Certified bond orders and charges of an eight-site piece of the triangular lattice in the attractive Hubbard model

The sites, with one orbital each, lie on a triangular grid:

 1   2   3
   4   5   6
         7   8

The 13 nearest-neighbour bonds are 1–2–3, 4–5–6–7–8, 1–4, 2–4, 2–5, 3–5, 3–6, 5–7 and 6–8. The Hamiltonian is H = −t Σ hᵢⱼ + U Σ nᵢ↑nᵢ↓, where hᵢⱼ = Σσ (c†ᵢσ cⱼσ + h.c.) hops along a bond. Here t = 1 and U = −4, so energies are in units of t.

Consider the lowest state of this finite lattice model with eight electrons and total spin S = Sᶻ = 0, or the equal mixture if there are several. We bound its expectation values of 12 local operators X, such as h₁₂, n₃, n₂↑n₂↓ and S₁·S₄. A bond's order is ⟨hᵢⱼ⟩/2.

Bounds are rounded outwards (lower ones down, upper ones up, after a tiny safety margin that can shift even round values). Ratios and percentages come from the printed numbers.

The one-electron levels are −3.520, −2, −0.558, 0.284, 1 (twice), 1.794 and 2, so eight free electrons close a shell below a gap of 0.716. A Lanczos vector of spin 0 over 4900 determinants shows that the lowest singlet has ⟨H⟩ ≤ −22.0386, against −20.9044 for the best determinant found, a correlation energy of 1.1342. So that singlet's ⟨X⟩ lies between the least and greatest values over all moments that obey its ceiling on ⟨H⟩, make ⟨A†B⟩ a positive semidefinite matrix, and have ⟨A†Z⟩ = 0 for Z = Σnᵢ − 8 and the total Sᶻ and S⁺. They are also invariant under spin rotations and the symmetry (1↔8, 2↔6, 4↔7). A and B run over 1, cᵢσ, nᵢ, nᵢ↑nᵢ↓, cᵢ↑cᵢ↓ and the spins Sᵢ and the families below, together with adjoints, spin-rotated images and i ↔ j.

level | added | moments | ⟨H⟩ ≥ | room under the ceiling | room/correlation energy | seconds for all X
1 | nᵢ↓cᵢ↑ on the 8 sites | 164 | −23.0209 | 0.9823 | 87% | 1.3
2 | c†ⱼ↓cᵢ↑cᵢ↓ on the 13 bonds; nᵢcⱼ↑ on the 13 bonds | 892 | −22.2952 | 0.2566 | 23% | 19
3 | c†ᵢσ cⱼσ′ and cᵢσ cⱼσ′ on the 13 bonds; c†ₖ↓cᵢ↑cᵢ↓ on the 10 pairs i, k two bonds apart; nᵢcₖ↑ on the 10 pairs i, k two bonds apart | 1846 | −22.1815 | 0.1429 | 13% | 110
4 | stationarity conditions, ⟨[H, A†B]⟩ = 0, true of any eigenstate, for A and B of the form cᵢ↑ or nᵢ↓cᵢ↑ | 1873 | −22.1798 | 0.1412 | 12% | 120

Each end of each interval on ⟨X⟩ has its own verified certificate.

X | free electrons | level 1 | level 2 | level 3 | level 4 | symmetry-averaged trial state
h₁₂ | 1.190 | [−0.15, 1.61] | [0.31, 1.30] | [0.455, 1.198] | [0.550, 1.078] | 0.862
h₁₄ | 0.978 | [−0.09, 1.66] | [0.35, 1.28] | [0.473, 1.178] | [0.561, 1.079] | 0.819
h₂₃ | 1.063 | [−0.13, 1.34] | [0.32, 1.16] | [0.428, 1.061] | [0.557, 0.949] | 0.751
h₂₄ | 0.825 | [−0.15, 1.51] | [0.29, 1.20] | [0.401, 1.086] | [0.488, 0.989] | 0.780
h₃₅ | 0.470 | [−0.68, 1.70] | [−0.17, 1.22] | [−0.038, 1.051] | [0.087, 0.932] | 0.468
h₁₂ − h₃₅ | 0.720 | [−1.27, 1.73] | [−0.58, 1.16] | [−0.346, 1.003] | [−0.208, 0.851] | 0.394
n₂ | 0.743 | [0.16, 1.55] | [0.31, 1.17] | [0.370, 1.025] | [0.442, 0.969] | 0.610
n₃ | 1.276 | [0.09, 2.00] | [0.59, 1.89] | [0.810, 1.823] | [0.901, 1.766] | 1.459
n₂↑n₂↓ | 0.138 | [0.00, 0.72] | [0.05, 0.48] | [0.073, 0.399] | [0.096, 0.375] | 0.181
n₃↑n₃↓ | 0.407 | [−0.01, 1.00] | [0.18, 0.91] | [0.290, 0.858] | [0.338, 0.806] | 0.631
S₁·S₄ | −0.090 | [−0.28, 0.28] | [−0.23, 0.23] | [−0.116, 0.000] | [−0.095, −0.018] | −0.055
S₃·S₅ | −0.021 | [−0.39, 0.39] | [−0.28, 0.28] | [−0.127, 0.059] | [−0.111, 0.048] | −0.027

No level proves that ⟨h₁₂⟩ > ⟨h₃₅⟩, that the interaction raises ⟨n₂↑n₂↓⟩ or that the interaction raises ⟨S₁·S₄⟩, as in the trial state. Subtracting level 4's intervals of h₁₂ and h₃₅ would give [−0.382, 0.991], 1.30 times as wide as bounding the difference itself. Stationarity narrows the intervals by 14% for n₂↑n₂↓ up to 38% for h₂₃.

A worse trial state raises the ceiling. At level 3 the interval for h₃₅ then grows like this:

ceiling raised by | room | interval | width/√room
0 | 0.1429 | [−0.038, 1.051] | 2.9
0.1 | 0.2429 | [−0.186, 1.203] | 2.8
0.4 | 0.5429 | [−0.471, 1.486] | 2.7
2 | 2.1429 | [−1.235, 1.960] | 2.2

From the first row to the third, the width goes as the room to the power 0.44.